A ground-state mean from energy bounds: the transverse-field Ising model on an infinite chain of corner-sharing tetrahedra

Each site has a spin ½ with Pauli matrices X, Y, Z, and a string is a product of these. H is the sum of h over all shifts of the site numbers by multiples of 3. Its ground-state energy is e₀ for each copy of h. Enclose ⟨O⟩ in any ground state that those shifts leave unchanged, for
  (a) h = −Z₁Z₂ − Z₁Z₃ − 2Z₁Z₄ − Z₂Z₃ − Z₂Z₄ − Z₃Z₄ − X₁ − X₂ − X₃
    O = Z₁Z₂ + Z₁Z₃ + Z₁Z₄ + Z₂Z₃ + Z₂Z₄ + Z₃Z₄
  (b) h = −2Z₁Z₂ − 2Z₁Z₃ − 2Z₁Z₄ − 2Z₂Z₃ − 2Z₂Z₄ − 2Z₃Z₄ − X₁ − X₂ − X₃
    O = Z₃Z₄
  (c) h = −Z₁Z₂ − Z₁Z₃ − Z₁Z₄ − Z₂Z₃ − Z₂Z₄ − Z₃Z₄ − X₁ − X₂ − X₃
    O = X₃

Bounds are rounded outwards (lower ones down, upper ones up). Percentages come from the rounded numbers as printed.

(a) For an upper bound, take these blocks side by side (unnormalized, with Z = 1 on ↑), repeated every three sites:
  |↑↓⟩ + 6|↓↓⟩ on sites 2 and 4, with ⟨X₂⟩ = 12/37, ⟨Z₂⟩ = −35/37, ⟨X₄⟩ = 0, ⟨Z₄⟩ = −1, ⟨Z₂Z₄⟩ = 35/37
  |↑⟩ + 6|↓⟩ on site 3, with ⟨X₃⟩ = 12/37, ⟨Z₃⟩ = −35/37
A term's mean is the product of its parts' means in the blocks. This gives ⟨h⟩ = −(−1)·(−35/37) − (−1)·(−35/37) − 2·(−1)·(−1) − (−35/37)·(−35/37) − 35/37 − (−35/37)·(−1) − 12/37 − 12/37 ≤ −7.3272.

From here on, consider only states that H's shifts leave unchanged, so that a string and its shifts have the same mean. If K = h + λO has ⟨K⟩ ≥ L in every such state, then in a ground state λ⟨O⟩ is at least L minus the trial energy.

For λ = 1/2, K = −(1/2)Z₁Z₂ − (1/2)Z₁Z₃ − (3/2)Z₁Z₄ − (1/2)Z₂Z₃ − (1/2)Z₂Z₄ − (1/2)Z₃Z₄ − X₁ − X₂ − X₃. On any set of mutually anticommuting strings P, Σ⟨P⟩² ≤ 1, because the operator Σ⟨P⟩P has the mean Σ⟨P⟩² and squares to that same number. These inequalities can be added with weights. The weighted sets
  2 × {Z₁Z₂, X₂}
  2 × {Z₁Z₃, X₃}
  1 × {Z₂Z₃, X₂}
  1 × {Z₂Z₃, X₃}
  6 × {Z₁Z₄, X₁}
  2 × {Z₂Z₄, X₂}
  2 × {Z₃Z₄, X₃}
add up to 2⟨Z₁Z₂⟩² + 2⟨Z₁Z₃⟩² + 6⟨Z₁Z₄⟩² + 2⟨Z₂Z₃⟩² + 2⟨Z₂Z₄⟩² + 2⟨Z₃Z₄⟩² + 6⟨X₁⟩² + 5⟨X₂⟩² + 5⟨X₃⟩² ≤ 16. By Cauchy–Schwarz, with each squared coupling divided by its coefficient in that sum,
  ⟨K⟩² ≤ 16·((1/4)/2 + (1/4)/2 + (9/4)/6 + (1/4)/2 + (1/4)/2 + (1/4)/2 + 1/6 + 1/5 + 1/5) = 376/15,
so ⟨O⟩ ≥ (−√(376/15) + 7.3272)/(1/2) ≥ 4.641.

For λ = −3, K = −4Z₁Z₂ − 4Z₁Z₃ − 5Z₁Z₄ − 4Z₂Z₃ − 4Z₂Z₄ − 4Z₃Z₄ − X₁ − X₂ − X₃. The weighted sets
  3 × {Z₁Z₂, X₁}
  1 × {Z₁Z₂, X₂}
  4 × {Z₁Z₃, X₃}
  4 × {Z₂Z₃, X₂}
  5 × {Z₁Z₄, X₁}
  4 × {Z₂Z₄, X₂}
  4 × {Z₃Z₄, X₃}
add up to 4⟨Z₁Z₂⟩² + 4⟨Z₁Z₃⟩² + 5⟨Z₁Z₄⟩² + 4⟨Z₂Z₃⟩² + 4⟨Z₂Z₄⟩² + 4⟨Z₃Z₄⟩² + 8⟨X₁⟩² + 9⟨X₂⟩² + 8⟨X₃⟩² ≤ 25. By Cauchy–Schwarz,
  ⟨K⟩² ≤ 25·(16/4 + 16/4 + 25/5 + 16/4 + 16/4 + 16/4 + 1/8 + 1/9 + 1/8) = 22825/36,
so ⟨O⟩ ≤ (√(22825/36) − 7.3272)/3 ≤ 5.951.

Hence 4.641 ≤ ⟨O⟩ ≤ 5.951, which is 11% of [−6, 6]. Numerically (uncertified, on a ring of 12 sites) ⟨O⟩ ≈ 5.629.

(b) For an upper bound, take the state, repeated every three sites:
  |↑↓↓⟩ + |↓↑↓⟩ + 7|↓↓↓⟩ on sites 2, 3 and 4, with ⟨X₂⟩ = ⟨X₃⟩ = 14/51, ⟨Z₂⟩ = ⟨Z₃⟩ = −49/51, ⟨X₄⟩ = 0, ⟨Z₄⟩ = −1, ⟨Z₂Z₃⟩ = 47/51, ⟨Z₂Z₄⟩ = ⟨Z₃Z₄⟩ = 49/51
This gives ⟨h⟩ = −2·(−1)·(−49/51) − 2·(−1)·(−49/51) − 2·(−1)·(−1) − 2·(47/51) − 2·(49/51) − 2·(49/51) − 14/51 − 14/51 = −616/51 ≤ −12.0784.

For λ = 2, K = −2Z₁Z₂ − 2Z₁Z₃ − 2Z₁Z₄ − 2Z₂Z₃ − 2Z₂Z₄ − X₁ − X₂ − X₃. The weighted sets
  2 × {Z₁Z₂, X₁}
  1 × {Z₁Z₂, X₂}
  3 × {Z₁Z₃, X₃}
  1 × {Z₂Z₃, X₂}
  2 × {Z₂Z₃, X₃}
  3 × {Z₁Z₄, X₁}
  3 × {Z₂Z₄, X₂}
add up to 3⟨Z₁Z₂⟩² + 3⟨Z₁Z₃⟩² + 3⟨Z₁Z₄⟩² + 3⟨Z₂Z₃⟩² + 3⟨Z₂Z₄⟩² + 5⟨X₁⟩² + 5⟨X₂⟩² + 5⟨X₃⟩² ≤ 15. By Cauchy–Schwarz,
  ⟨K⟩² ≤ 15·(4/3 + 4/3 + 4/3 + 4/3 + 4/3 + 1/5 + 1/5 + 1/5) = 109,
so ⟨O⟩ ≥ (−√109 + 12.0784)/2 ≥ 0.819.

From above we keep the trivial ⟨O⟩ ≤ 1.

Hence 0.819 ≤ ⟨O⟩ ≤ 1.000, which is 9.1% of [−1, 1]. Numerically ⟨O⟩ ≈ 0.983.

(c) For an upper bound, take these blocks side by side, repeated every three sites:
  7|↑⟩ + |↓⟩ on site 1, with ⟨X₁⟩ = 7/25, ⟨Z₁⟩ = 24/25
  6|↑⟩ + |↓⟩ on site 2, with ⟨X₂⟩ = 12/37, ⟨Z₂⟩ = 35/37
  6|↑⟩ + |↓⟩ on site 3, with ⟨X₃⟩ = 12/37, ⟨Z₃⟩ = 35/37
This gives ⟨h⟩ = −(24/25)·(35/37) − (24/25)·(35/37) − (24/25)·(24/25) − (35/37)·(35/37) − (35/37)·(24/25) − (35/37)·(24/25) − 7/25 − 12/37 − 12/37 ≤ −6.3774.

For λ = 1, K = −Z₁Z₂ − Z₁Z₃ − Z₁Z₄ − Z₂Z₃ − Z₂Z₄ − Z₃Z₄ − X₁ − X₂. The weighted sets
  1 × {Z₁Z₂, X₂}
  1 × {Z₁Z₃, X₁}
  1 × {Z₂Z₃, X₂}
  1 × {Z₁Z₄, X₁}
  1 × {Z₂Z₄, X₂}
  1 × {Z₃Z₄, X₄}
add up to ⟨Z₁Z₂⟩² + ⟨Z₁Z₃⟩² + ⟨Z₁Z₄⟩² + ⟨Z₂Z₃⟩² + ⟨Z₂Z₄⟩² + ⟨Z₃Z₄⟩² + 3⟨X₁⟩² + 3⟨X₂⟩² ≤ 6. By Cauchy–Schwarz,
  ⟨K⟩² ≤ 6·(1 + 1 + 1 + 1 + 1 + 1 + 1/3 + 1/3) = 40,
so ⟨O⟩ ≥ (−√40 + 6.3774) ≥ 0.052.

For λ = −2, K = −Z₁Z₂ − Z₁Z₃ − Z₁Z₄ − Z₂Z₃ − Z₂Z₄ − Z₃Z₄ − X₁ − X₂ − 3X₃. The weighted sets
  2 × {Z₁Z₂, X₁}
  2 × {Z₁Z₂, X₂}
  5 × {Z₁Z₃, X₃}
  5 × {Z₂Z₃, X₃}
  4 × {Z₁Z₄, X₁}
  4 × {Z₂Z₄, X₂}
  5 × {Z₃Z₄, X₃}
add up to 4⟨Z₁Z₂⟩² + 5⟨Z₁Z₃⟩² + 4⟨Z₁Z₄⟩² + 5⟨Z₂Z₃⟩² + 4⟨Z₂Z₄⟩² + 5⟨Z₃Z₄⟩² + 6⟨X₁⟩² + 6⟨X₂⟩² + 15⟨X₃⟩² ≤ 27. By Cauchy–Schwarz,
  ⟨K⟩² ≤ 27·(1/4 + 1/5 + 1/4 + 1/5 + 1/4 + 1/5 + 1/6 + 1/6 + 9/15) = 1233/20,
so ⟨O⟩ ≤ (√(1233/20) − 6.3774)/2 ≤ 0.738.

Hence 0.052 ≤ ⟨O⟩ ≤ 0.738, which is 34% of [−1, 1]. Numerically ⟨O⟩ ≈ 0.328.